The quantum defect of the 1s np series around a charge 6 with an inner particle of mass 1 and charge −2

In atomic units and in the continuum, with a fixed centre, H = p₁²/2 + p₂²/2 − 12/r₁ − 6/r₂ + 2/r₁₂. Write its levels with L = 1 and odd parity as −72 + εₙ, for n = 2, 3, …, and bound εₙ.

Final and intermediate bounds are rounded outwards (lower ones down, upper ones up), with their coefficients rounded in the safe direction. Gaps come from the printed bounds.

1. Projection. Let P put particle 1 in e^(−12r), at −72. States orthogonal to P lie above −18 − 18 = −36 even without repulsion. As ⟨r₁²⟩ = 1/48 ≤ 0.145², Pr₁₂P ≤ √(r² + 0.145²)P, with r = r₂. By Cauchy–Schwarz 1/r₁₂ ≥ P(Pr₁₂P)⁻¹P, so the εₙ lie above the p levels of V = −6/r + 2/√(r² + 0.145²).

2. Tangents. With y = r/0.145, the repulsion is 0.29f(y)/r², where f = y²/√(1 + y²). Its slope y(y² + 2)/(1 + y²)^(3/2) rises until y = √2 and then stays above 1, so f lies above its tangents of slope at most 1, whose coefficients are rounded down here. Each gives a Coulomb potential with a 1/r² term, which is solved by lowering ℓ and n by some δ. The rows include the best of six tangents tried.
At y = 8/15, the line 0.836y − 0.196 gives V ≥ −4.328/r − 0.0569/r², δ = 1.5 − √(1.5² − 0.1138) ≤ 0.0385 and ε₂ ≥ −4.328²/(2·1.9615²) ≥ −2.435.
At y = 3/4, the line 0.984y − 0.288 gives V ≥ −4.032/r − 0.0836/r², δ = 1.5 − √(1.5² − 0.1672) ≤ 0.0569 and ε₂ ≥ −4.032²/(2·1.9431²) ≥ −2.153.
At y² = (√5 − 1)/2, the line y − 0.301 gives V ≥ −4/r − 0.0873/r², δ = 1.5 − √(1.5² − 0.1746) ≤ 0.0594 and ε₂ ≥ −4²/(2·1.9406²) ≥ −2.125.

3. Trial states. The cloud of e^(−12r) has the potential 1/r − (12 + 1/r)e^(−24r) < 1/r. So outer orbitals of charge 4 give εₙ ≤ −8/n², by min–max. For re^(−2r) the exponential term takes off a further 2·(1/7)⁵·(12 + 7) ≥ 0.0022, so ε₂ ≤ −2 − 0.0022 ≤ −2.002.

Result: −2.125 ≤ ε₂ ≤ −2.002. Relative to the fully screened binding energy, 2, the gaps are 21.65% (slope 0.836), 7.55% (slope 0.984) and 6.15% (slope 1). Higher up, with the best of these lines each time:
−0.926 ≤ −4²/(2·2.9406²) ≤ ε₃ ≤ −8/9 ≤ −0.888
−0.516 ≤ −4²/(2·3.9406²) ≤ ε₄ ≤ −1/2 = −0.5
−0.2267 ≤ −4²/(2·5.9406²) ≤ ε₆ ≤ −2/9 ≤ −0.2222
−0.02012 ≤ −4²/(2·19.9406²) ≤ ε₂₀ ≤ −1/50 = −0.02
Every member's quantum defect lies between 0 and 0.0594.

Second case. With a fixed centre, H = p₁²/2 + p₂²/2 − 16/r₁ − 8/r₂ + 2/r₁₂. Write its levels with L = 1 and odd parity as −128 + εₙ, for n = 2, 3, …, and bound εₙ.

1. Projection. Let P put particle 1 in e^(−16r), at −128. States orthogonal to P lie above −32 − 32 = −64 even without repulsion. As ⟨r₁²⟩ = 3/256 ≤ 0.109², Pr₁₂P ≤ √(r² + 0.109²)P, with r = r₂. By Cauchy–Schwarz 1/r₁₂ ≥ P(Pr₁₂P)⁻¹P, so the εₙ lie above the p levels of V = −8/r + 2/√(r² + 0.109²).

2. Tangents. With y = r/0.109, the repulsion is 0.218f(y)/r², where f = y²/√(1 + y²).
At y = 8/15, the line 0.836y − 0.196 gives V ≥ −6.328/r − 0.0428/r², δ = 1.5 − √(1.5² − 0.0856) ≤ 0.0289 and ε₂ ≥ −6.328²/(2·1.9711²) ≥ −5.154.
At y = 3/4, the line 0.984y − 0.288 gives V ≥ −6.032/r − 0.0628/r², δ = 1.5 − √(1.5² − 0.1256) ≤ 0.0425 and ε₂ ≥ −6.032²/(2·1.9575²) ≥ −4.748.
At y² = (√5 − 1)/2, the line y − 0.301 gives V ≥ −6/r − 0.0657/r², δ = 1.5 − √(1.5² − 0.1314) ≤ 0.0445 and ε₂ ≥ −6²/(2·1.9555²) ≥ −4.708.

3. Trial states. The cloud of e^(−16r) has the potential 1/r − (16 + 1/r)e^(−32r) < 1/r. So outer orbitals of charge 6 give εₙ ≤ −18/n², by min–max. For re^(−3r) the exponential term takes off a further 2·(3/19)⁵·(16 + 19/2) ≥ 0.0050, so ε₂ ≤ −9/2 − 0.0050 = −4.505.

Result: −4.708 ≤ ε₂ ≤ −4.505. Relative to the fully screened binding energy, 9/2, the gaps are 14.4% (slope 0.836), 5.4% (slope 0.984) and 4.5% (slope 1). Higher up, with the best of these lines each time:
−2.061 ≤ −6²/(2·2.9555²) ≤ ε₃ ≤ −2
−1.151 ≤ −6²/(2·3.9555²) ≤ ε₄ ≤ −9/8 = −1.125
−0.5076 ≤ −6²/(2·5.9555²) ≤ ε₆ ≤ −1/2 = −0.5
−0.04521 ≤ −6²/(2·19.9555²) ≤ ε₂₀ ≤ −9/200 = −0.045
Every member's quantum defect lies between 0 and 0.0445.

Third case. With a fixed centre, H = p₁²/2 + p₂²/2 − 24/r₁ − 12/r₂ + 2/r₁₂. Write its levels with L = 1 and odd parity as −288 + εₙ, for n = 2, 3, …, and bound εₙ.

1. Projection. Let P put particle 1 in e^(−24r), at −288. States orthogonal to P lie above −72 − 72 = −144 even without repulsion. As ⟨r₁²⟩ = 1/192 ≤ 0.0722², Pr₁₂P ≤ √(r² + 0.0722²)P, with r = r₂. By Cauchy–Schwarz 1/r₁₂ ≥ P(Pr₁₂P)⁻¹P, so the εₙ lie above the p levels of V = −12/r + 2/√(r² + 0.0722²).

2. Tangents. With y = r/0.0722, the repulsion is 0.1444f(y)/r², where f = y²/√(1 + y²).
At y = 8/15, the line 0.836y − 0.196 gives V ≥ −10.328/r − 0.0284/r², δ = 1.5 − √(1.5² − 0.0568) ≤ 0.0191 and ε₂ ≥ −10.328²/(2·1.9809²) ≥ −13.592.
At y = 3/4, the line 0.984y − 0.288 gives V ≥ −10.032/r − 0.0416/r², δ = 1.5 − √(1.5² − 0.0832) ≤ 0.0280 and ε₂ ≥ −10.032²/(2·1.972²) ≥ −12.940.
At y² = (√5 − 1)/2, the line y − 0.301 gives V ≥ −10/r − 0.0435/r², δ = 1.5 − √(1.5² − 0.087) ≤ 0.0293 and ε₂ ≥ −10²/(2·1.9707²) ≥ −12.875.

3. Trial states. The cloud of e^(−24r) has the potential 1/r − (24 + 1/r)e^(−48r) < 1/r. So outer orbitals of charge 10 give εₙ ≤ −50/n², by min–max. For re^(−5r) the exponential term takes off a further 2·(5/29)⁵·(24 + 29/2) ≥ 0.011, so ε₂ ≤ −25/2 − 0.011 = −12.511.

Result: −12.875 ≤ ε₂ ≤ −12.511. Relative to the fully screened binding energy, 25/2, the gaps are 8.6% (slope 0.836), 3.4% (slope 0.984) and 2.9% (slope 1). Higher up, with the best of these lines each time:
−5.67 ≤ −10²/(2·2.9707²) ≤ ε₃ ≤ −50/9 ≤ −5.55
−3.172 ≤ −10²/(2·3.9707²) ≤ ε₄ ≤ −25/8 = −3.125
−1.403 ≤ −10²/(2·5.9707²) ≤ ε₆ ≤ −25/18 ≤ −1.388
−0.12537 ≤ −10²/(2·19.9707²) ≤ ε₂₀ ≤ −1/8 = −0.125
Every member's quantum defect lies between 0 and 0.0293.